Two bosons on a ring with two barriers

Two bosons (ħ = m = 1) move in the continuum on a ring of circumference 4, with −2 ≤ x ≤ 2, in the potential v(x) = 0.2χ[−1.5, −0.5] + χ[0.5, 1.5], where χ is 1 on its interval and 0 elsewhere. They have the softened dipolar repulsion w(r) = 1/(r² + 1)^(3/2) along the chord r = (4/π)|sin(πΔx/4)|. E is the lowest level without flux. What does a flux Φ of half a quantum do?

Bounds, including those on w and one-particle levels, are rounded outwards (lower ones down, upper ones up). Tabulated gaps come from the printed numbers.

The lowest one-particle levels are:
Φ | orbital | free wavenumber | energy to first order in v | certified at least
0 | 1 | 0 | 0 + 0.300 | 0.245
0 | 2, 3 | ±(1/2)π | 1.234 + 0.300 ± 0.191 | 1.335, 1.741
½ | 1, 2 | ±(1/4)π | 0.308 + 0.300 ± 0.180 | 0.425, 0.723
Dropping w gives E ≥ 2 × 0.245 = 0.490, and w ≥ w(4/π) ≥ 0.235 raises that to 0.725.

A preliminary trial state gives E ≤ 0.99. Bazley's inequality w ≥ P[P(w + c)⁻¹P]⁻¹P − c holds for any projection P and shift c > 0. If P keeps the orbital products with energy under the cutoff 0.99 + c, all others stay at or above 0.99, and a finite matrix gives the bound. For the orbitals (1,1) alone, ⟨w⟩ ≈ 0.524 would become 1/0.8535 − 0.7 ≈ 0.472 at c = 0.7. The cutoff 1.69 keeps (1,1) and (1,2), where 1/(w + 0.7) ≈ [[0.854, 0], [0, 0.739]]. From unrounded entries and orbital energies, H becomes [[0.9619, 0], [0, 2.2335]], which gives 0.961. The final trial state's main configurations in the first eight orbitals have these uncertified weights.
orbitals | energy | in that matrix's lowest state | in the final trial state
(1,1) | 2 × 0.245 = 0.490 | 1.0000 | 0.9887
(2,2) | 2 × 1.335 = 2.670 | left out | 0.0068
(3,3) | 2 × 1.741 = 3.482 | left out | 0.0024
(1,3) | 0.245 + 1.741 = 1.986 | left out | 0.0020
all others | – | under 0.0005 | 0.0001

Rayleigh–Ritz gives upper bounds, and gaps are relative to w's effect, 0.497.
c | cutoff | states | lower | upper | gap | time
0.7 | 1.69 | 2 | 0.961 | 1.014 | 11% | 40 ms
3 | 3.99 | 6 | 0.9864 | 0.9877 | 0.26% | 40 ms
10 | 10.99 | 15 | 0.987203 | 0.987246 | 0.0087% | 40 ms
30 | 30.99 | 38 | 0.987217 | 0.987231 | 0.0028% | 50 ms
So 0.987217 ≤ E ≤ 0.987231. Even without w, the enclosures of the orbital energies would leave a gap of 1.2×10⁻⁵. The trial state has ⟨w⟩ ≈ 0.471 and largest natural occupations 1.981, 0.014, 0.005, under 0.001.

The same method encloses the other state.
state | bound without w | main orbitals and weight | lower | upper | minus E
lowest level at Φ = ½ | 0.850 | (1,1), 95% | 1.4036788 | 1.4036865 | [0.4164478, 0.4164695]
The flux raises the ground state by between 0.4164478 and 0.4164695.

Other repulsions give:
w | ground state at Φ = 0 | at Φ = ½ | shift
0.1/(r² + 1)^(3/2) | [0.54236, 0.54238] | [0.91027, 0.91028] | [0.36789, 0.36792]
0.25/(r² + 1)^(3/2) | [0.61946, 0.61948] | [0.99711, 0.99712] | [0.37763, 0.37766]
0.5/(r² + 1)^(3/2) | [0.74528, 0.74530] | [1.13782, 1.13783] | [0.39252, 0.39255]
1.5/(r² + 1)^(3/2) | [1.21698, 1.21701] | [1.64926, 1.64928] | [0.43225, 0.43230]